Bounds on the lowest ²B₂ and ⁴B₂ levels of three electrons on charges 3/2, 3/2, 3/2 and 1 (centred triangle, R = 1.5 bohr)

Three electrons move in the continuum around fixed point charges: X(2), X(3) and X(4) form an equilateral triangle, at a distance R from X(1) at its centre, where R = 1.5. In atomic units Ĥ = h₁ + h₂ + h₃ + 1/r₁₂ + 1/r₁₃ + 1/r₂₃, with h = −∇²/2 − (3/2)/r_X(1) − (3/2)/r_X(2) − (3/2)/r_X(3) − 1/r_X(4). Energies omit the Coulomb energy among the centres, (3/2)/1.5 + 2·(9/4)/1.5 + 2·(3/2)/2.598 + (9/4)/2.598 ≈ 6.021. The point group is C2v, with X(1) at (0, 0, 0.14), X(2) at (0, 1.30, −0.61), X(3) at (0, −1.30, −0.61) and X(4) at (0, 0, 1.64). In each of the sectors ²B₂ (transforming like y) and ⁴B₂, the levels are E₀ ≤ E₁ ≤ …, with each multiplet counted once. Enclose E₀.

Bounds are rounded outwards (lower ones and ρ down, upper ones up). Percentage gaps come from the printed numbers.

The simplest bound unites the centres. With the hydrogen-like g_A = −∇²/2 − 5.5/r_A, h = (3/11)g_X(1) + (3/11)g_X(2) + (3/11)g_X(3) + (2/11)g_X(4), so dropping the repulsion and filling each g's shells gives at least −34.03125 for doublets (1s² 2s) and −22.6875 for quartets (1s 2s 2p). The states of h below −0.68 are counted by the eigenvalues above 1 of its Birman–Schwinger kernel. Expanding that in 1540 Sturmians, with a bound on the rest, shows that eigenvalue number 31 is at most 0.977, so there are only 30: 13×a₁ + 7×b₂ + 7×b₁ + 3×a₂. Gaussian orbitals |i⟩ approximate those, and 3×a₁ + 2×b₂ + a₂ + b₁ more allow for correlation. Bounds on their residuals prove h ≥ Σ eᵢ|i⟩⟨i| − 0.68(1 − P), where P projects on all 37. These are the main ones used below, with their radius about the centre of charge, their mean inverse distance from each kind of centre (which shows where they sit) and their e:

orbital | √⟨r²⟩ | ⟨1/r_X(1)⟩ | ⟨1/r_X(2)⟩ | ⟨1/r_X(4)⟩ | e
1a₁ | 1.07 | 1.51 | 0.76 | 0.61 | −3.831
1b₂ | 1.61 | 0.71 | 1.05 | 0.42 | −2.953
2a₁ | 1.65 | 0.83 | 0.77 | 0.78 | −2.663
3a₁ | 1.96 | 0.91 | 0.58 | 0.82 | −2.128
1b₁ | 1.8 | 0.70 | 0.53 | 0.48 | −2.076
4a₁ | 2.2 | 0.54 | 0.56 | 0.48 | −1.695
2b₂ | 2.2 | 0.56 | 0.52 | 0.55 | −1.652
5a₁ | 2.6 | 0.47 | 0.44 | 0.49 | −1.460
1a₂ | 2.5 | 0.48 | 0.48 | 0.37 | −1.449
3b₂ | 3.2 | 0.42 | 0.44 | 0.30 | −1.330

Without repulsion a configuration has its bare energy, the sum of its e. Bazley's projection restores part of the repulsion: by Cauchy–Schwarz, 1/r₁₂ is at least the operator that is (Q r₁₂ Q)⁻¹ on a set Q of orbital pairs and 0 elsewhere. One use of it is to split Ĥ into pairs, as half the sum of hᵢ + hⱼ + 2/rᵢⱼ. Each term is then above −5.762 (³B₂) as a triplet and −6.138 (¹A₁) as a singlet. That gives (3/4)(−5.762 − 6.138) ≥ −8.925 for doublets, which have on average 3/2 pairs of each kind, and (3/2)(−5.762) ≥ −8.643 for quartets, whose three pairs are all triplets. With the three projected repulsions kept together, a state with an electron outside P is only known to lie above the other two electrons' bound plus that electron's −0.68. That is a ceiling on the bounds, at −6.841 − 0.68 = −7.521 for doublets and −6.258 − 0.68 = −6.938 for quartets. With all pairs in Q, the sectors with the lowest bounds are:

sector | lowest configuration | bare | configurations | E₀ ≥
²B₂ | (1a₁)² 1b₂ | −3.831 − 3.831 − 2.953 = −10.615 | 4288 | −8.671
²A₁ | (1a₁)² 2a₁ | −3.831 − 3.831 − 2.663 = −10.325 | 4512 | −8.408
²B₁ | (1a₁)² 1b₁ | −3.831 − 3.831 − 2.076 = −9.738 | 4144 | −7.896
²A₂ | (1a₁)² 1a₂ | −3.831 − 3.831 − 1.449 = −9.111 | 3928 | ceiling
⁴B₂ | 1a₁ 1b₂ 2a₁ | −3.831 − 2.953 − 2.663 = −9.447 | 1982 | −7.956
⁴A₂ | 1a₁ 1b₂ 1b₁ | −3.831 − 2.953 − 2.076 = −8.860 | 1892 | −7.375
⁴A₁ | 1a₁ 2a₁ 3a₁ | −3.831 − 2.663 − 2.128 = −8.622 | 1968 | −7.171
⁴B₁ | 1a₁ 2a₁ 1b₁ | −3.831 − 2.663 − 2.076 = −8.570 | 1928 | −7.085

The next bare energies in ²B₂ are 1a₁ 1b₂ 2a₁ at −9.447, (1a₁)² 2b₂ at −9.314 and (1a₁)² 3b₂ at −8.992. The next bare energies in ⁴B₂ are 1a₁ 1b₂ 3a₁ at −8.912, 1a₁ 1b₂ 4a₁ at −8.479 and 1a₁ 1b₂ 5a₁ at −8.244. With Q limited to pairs of the lowest orbitals (40 s in all), the ceiling and the first two levels' bounds are:

orbitals | ²B₂ ceiling | E₀ ≥ | E₁ ≥ | ⁴B₂ ceiling | E₀ ≥ | E₁ ≥
2 | −7.598 | −8.962 | −8.805 | −7.175 | −8.962 | −8.427
3 | −7.586 | −8.785 | −8.559 | −6.975 | −8.424 | −8.042
4 | −7.558 | −8.756 | −8.531 | −6.960 | −8.026 | −7.976
6 | −7.553 | −8.746 | −8.526 | −6.960 | −8.020 | −7.741
9 | −7.551 | −8.737 | −8.202 | −6.957 | −8.008 | −7.549
13 | −7.545 | −8.719 | −7.881 | −6.950 | −7.990 | −7.516
30 | −7.537 | −8.704 | −7.775 | −6.946 | −7.978 | −7.500
33 | −7.528 | −8.688 | −7.764 | −6.943 | −7.969 | −7.490
37 | −7.521 | −8.671 | −7.747 | −6.938 | −7.956 | −7.475

For a normalized ψ of K symmetrized correlated Gaussians, λ = ⟨Ĥ⟩ is an upper bound and r = (Ĥ − λ)ψ is the residual. If λ < ρ ≤ E₁, then (Ĥ − E₀)(Ĥ − ρ) ≥ 0, which gives Temple's E₀ ≥ λ − ‖r‖²/(ρ − λ). Even with half its kinetic energy, h is certified to stay above −5.2. So with T the electrons' kinetic energy and any s > 0, Ĥ + c ≥ (T + s)/2 for c = 15.6 + s/2. Dividing the product by Ĥ + c discounts the residual's short wavelengths, and gives the weighted bound E₀ ≥ λ − μ(ρ + c)/(ρ − λ) for a certified μ ≥ 2⟨r|(T + s)⁻¹|r⟩. Both norms are rounded up far enough to cover the rounding of λ.

²B₂ has ρ = −7.747, s = 2 and c = 16.6:

K | λ | ‖r‖² | μ | Temple's bound | weighted bound | seconds
2 | −8.261 | 5.09 | 0.465 | −18.17 | −16.271 | 0.2
4 | −8.444 | 4.66 | 0.237 | −15.13 | −11.455 | 0.3
8 | −8.520 | 3.49 | 0.115 | −13.04 | −9.838 | 0.8
16 | −8.562 | 2.46 | 0.0545 | −11.59 | −9.155 | 2.0
32 | −8.581 | 1.69 | 0.0228 | −10.61 | −8.824 | 6.0
64 | −8.5886 | 1.01 | 0.00727 | −9.79 | −8.6651 | 22
128 | −8.5911 | 0.570 | 0.00216 | −9.267 | −8.6138 | 90

In the last row ρ − λ = 0.8441, so the weighted bound subtracts 0.00216·8.853/0.8441 ≤ 0.0227.

⁴B₂ has ρ = −7.475, s = 5 and c = 18.1:

K | λ | ‖r‖² | μ | Temple's bound | weighted bound | seconds
2 | −7.617 | 4.53 | 0.256 | −39.6 | −26.772 | 0.3
4 | −7.777 | 4.69 | 0.180 | −23.4 | −14.110 | 0.6
8 | −7.864 | 3.42 | 0.0827 | −16.66 | −10.123 | 1.2
16 | −7.898 | 2.55 | 0.0361 | −13.93 | −8.805 | 3.1
32 | −7.914 | 1.40 | 0.0115 | −11.11 | −8.193 | 8.1
64 | −7.9196 | 0.881 | 0.00373 | −9.91 | −8.0088 | 26
128 | −7.9211 | 0.448 | 0.000931 | −8.93 | −7.9433 | 100

In the last row ρ − λ = 0.4461, so the weighted bound subtracts 0.000931·10.625/0.4461 ≤ 0.0222.

Here are the lower bounds together. In brackets is each one's gap to the best upper bound, relative to the ionization energy (the ion's ground energy, from a separate trial function, less this level's upper bound: −6.791 + 8.591 = 1.800 for ²B₂) and the mean electron repulsion (1.430 for ⁴B₂).

method | ²B₂ | ⁴B₂
united centres | −34.032 (1413%) | −22.688 (1033%)
bare | −10.615 (112%) | −9.447 (107%)
pairs | −8.925 (19%) | −8.643 (50%)
Bazley, 37 orbitals | −8.671 (4.4%) | −7.956 (2.4%)
Temple | −9.267 (38%) | −8.93 (71%)
weighted | −8.6138 (1.3%) | −7.9433 (1.6%)
E₀ ∈ | [−8.6138, −8.5911] | [−7.9433, −7.9211]

⁴B₂ − ²B₂ is in [0.6478, 0.6927], and the first row whose bound on ⁴B₂ proves that order is "Bazley, 37 orbitals". Adding at least 6.020 for the centres puts ²B₂ above −2.594, at least 0.781 above separated centres with one 1s electron on a charge 3/2, one 1s electron on another charge 3/2 and one 1s electron on another charge 3/2 (−9/8 − 9/8 − 9/8 = −3.375). Adding at least 6.020 for the centres puts ⁴B₂ above −1.924, at least 1.451 above separated centres with one 1s electron on a charge 3/2, one 1s electron on another charge 3/2 and one 1s electron on another charge 3/2. The lowest doublet is ²B₂, as the same methods give ²A₁ ≥ −8.408, ²B₁ ≥ −7.896 and at least −7.521 in every other sector. The lowest quartet is ⁴B₂, as the same methods give ⁴A₂ ≥ −7.375, ⁴A₁ ≥ −7.171 and ⁴B₁ ≥ −7.085. The last trial functions have these means, which are not bounds (Σ runs over the electrons or their pairs, and equivalent centres are averaged):

state | kinetic energy | r₁₂ | Σ1/rᵢⱼ | Σ1/r_X(1) | Σ1/r_X(2) | Σ1/r_X(4)
²B₂ | 3.612 | 2.05 | 1.811 | 3.188 | 2.537 | 1.621
⁴B₂ | 4.146 | 2.38 | 1.430 | 2.748 | 2.504 | 1.861